Band bottom of a rhombohedral array of quantum dots with space group R3

A particle in the infinite continuum has H = −∇²/(4π²) + V. The cell is spanned by two unit vectors 120° apart and a perpendicular one of length 2, with extra translations (2/3, 1/3, 1/3) and (1/3, 2/3, 2/3). With centres in fractional coordinates, V = −0.6 in balls of radius 0.18 centred at (0, 0.45, 2/3), (7/60, 1/3, 0) and (13/60, 53/60, 0); V = −0.3 in a ball of radius 0.14 centred at (0, 0, 11/15); and V = 0 elsewhere. Bound its least energy E₀.

Bounds are rounded outwards (lower ones down, upper ones up), and each term in a sum's upper bound is rounded up. Percentage widths come from the printed numbers.

The balls fill f = 9×(4π/3)×0.18³/(2×√3/2) ≈ 0.1269369 and 3×(4π/3)×0.14³/(2×√3/2) ≈ 0.0199083 of the cell. So ⟨V⟩ ≈ −0.0821346, its variance is σ² ≈ 0.04074, and −0.6 ≤ E₀ ≤ −0.08213. Wave vectors are listed in the reciprocal basis, so exp(2πi G·r) is periodic for integers G = (h, j, l) with j + l − h divisible by 3, and |G|² = (4/3)[h² + hj + j² + 0.1875l²]. The ground state is periodic, and every wave but the constant has kinetic energy t = |G|² ≥ 19/12. Temple's bound is ⟨V⟩ − σ²/(19/12 − 0.6 − ⟨V⟩) ≥ −0.1204. Capping all those t at 19/12 lowers H to 19/12 + V minus 19/12 times the projector on the constant. So E is a lower bound if 19/12 + V − E is positive, with harmonic mean at least 19/12. At E = −0.11641 that mean is 1/(0.1269369/(19/12 − 0.48359) + 0.0199083/(19/12 − 0.18359) + 0.8531548/(19/12 + 0.11641)) ≈ 1.583334.

The Fourier coefficients are V(G) = Σ V f F S, where F = 3(sin x − x cos x)/x³ at x = 2π|G| × radius, and S is the mean of exp(−2πi G·r) over the centres. Let w sum |V(G)|² over a set of equivalent G, so that by Parseval the w total σ². Off the constant, H ≥ t − 0.6, so by the Schur complement any E below 59/60 with Σ w/(t − 0.6 − E) ≤ ⟨V⟩ − E is a lower bound. Try E = −0.09368, with F and w calculated from unrounded values:

G | count | t | x | F | S | w | w/(t − 0.50632) ≤
(1, 0, 1) | 6 | 19/12 | 1.42, 1.11 | 0.812, 0.883 | 0.150 − 0.260i, −0.105 + 0.995i | 0.0011654 | 0.001083
(0, 0, 3) | 2 | 2.25 | 1.70, 1.32 | 0.740, 0.836 | 1, 0.309 − 0.951i | 0.0067553 | 0.003875
(0, 1, 2) | 6 | 7/3 | 1.73, 1.34 | 0.732, 0.831 | 0.150 + 0.260i, −0.978 − 0.208i | 0.001165 | 0.000638
(1, 1, 0) | 6 | 4 | 2.26, 1.76 | 0.573, 0.723 | −0.364 − 0.402i, 1 | 0.002656 | 0.000761
(1, 0, 4) | 6 | 16/3 | 2.61, 2.03 | 0.465, 0.644 | 0.150 − 0.260i, 0.914 + 0.407i | 0.000819 | 0.000170
(0, 2, 1) | 6 | 67/12 | 2.67, 2.08 | 0.446, 0.630 | −0.436 + 0.756i, −0.105 + 0.995i | 0.006573 | 0.001295
(2, −1, 3) | 6 | 6.25 | 2.83, 2.20 | 0.398, 0.593 | −0.364 + 0.402i, 0.309 − 0.951i | 0.00106 | 0.000185
(1, 1, 3) | 6 | 6.25 | 2.83, 2.20 | 0.398, 0.593 | −0.364 − 0.402i, 0.309 − 0.951i | 0.002044 | 0.000356

The remaining 0.018502, or 45% of σ², has t ≥ 19/3 and adds at most 0.003176. The total, 0.011539, is under ⟨V⟩ − E ≥ 0.011545, so E₀ ≥ −0.09368, which beats −0.11641.

Now keep all waves below t = Λ, and write [g] for a function's matrix in them. Schur's bound subtracts ([V²] − [V]²)/(Λ − 0.6 − E) from [V]. Capping the kinetic energy at Λ replaces [V] by [1/(Λ + V − E)]⁻¹ − Λ + E, since a positive g is at least [1/g]⁻¹. Either way, E is a lower bound if t plus that matrix has no eigenvalue below E.

waves | Λ | Ritz (upper) | Schur | capped | width/(⟨V⟩ − E₀) | time
1 | 19/12 | −0.082 | −0.120 | −0.117 | 398% | 6 ms
15 | 4 | −0.0864 | −0.0966 | −0.0961 | 110% | 8 ms
51 | 91/12 | −0.0902 | −0.0926 | −0.0925 | 26% | 23 ms
155 | 16 | −0.09076 | −0.09148 | −0.09147 | 8.1% | 0.1 s
391 | 30.25 | −0.09087 | −0.09117 | −0.09116 | 3.3% | 1.3 s
999 | 667/12 | −0.09092 | −0.09105 | −0.09105 | 1.5% | 13 s

So −0.09105 ≤ E₀ ≤ −0.09092. The table's percentages take ⟨V⟩ − E₀ as 0.0087854. From 155 waves on, the width falls about as Λ^−1.4. The Ritz state has kinetic energy 0.0096, and 16% and 1.9% of its weight in the two sets of balls, which fill 13% and 2.0%.

Second-order perturbation theory has Σw/t ≈ 0.000736 + 0.003002 + 0.000499 + 0.000664 + 0.000154 + 0.001177 + 0.000170 + 0.000327, plus at most 0.002922. Its energy, in [−0.09179, −0.08886], isn't placed on either side of E₀ by these bounds.

At other strengths:

V scaled by | ⟨V⟩ | capped, one wave | E₀ from 391 waves
−1 | 0.08213 | 0.06203 | [0.07458, 0.07481]
0.25 | −0.02053 | −0.02226 | [−0.021061, −0.021044]
1 | −0.08213 | −0.11641 | [−0.09116, −0.09087]
4 | −0.32854 | −1.21989 | [−0.5192, −0.5124]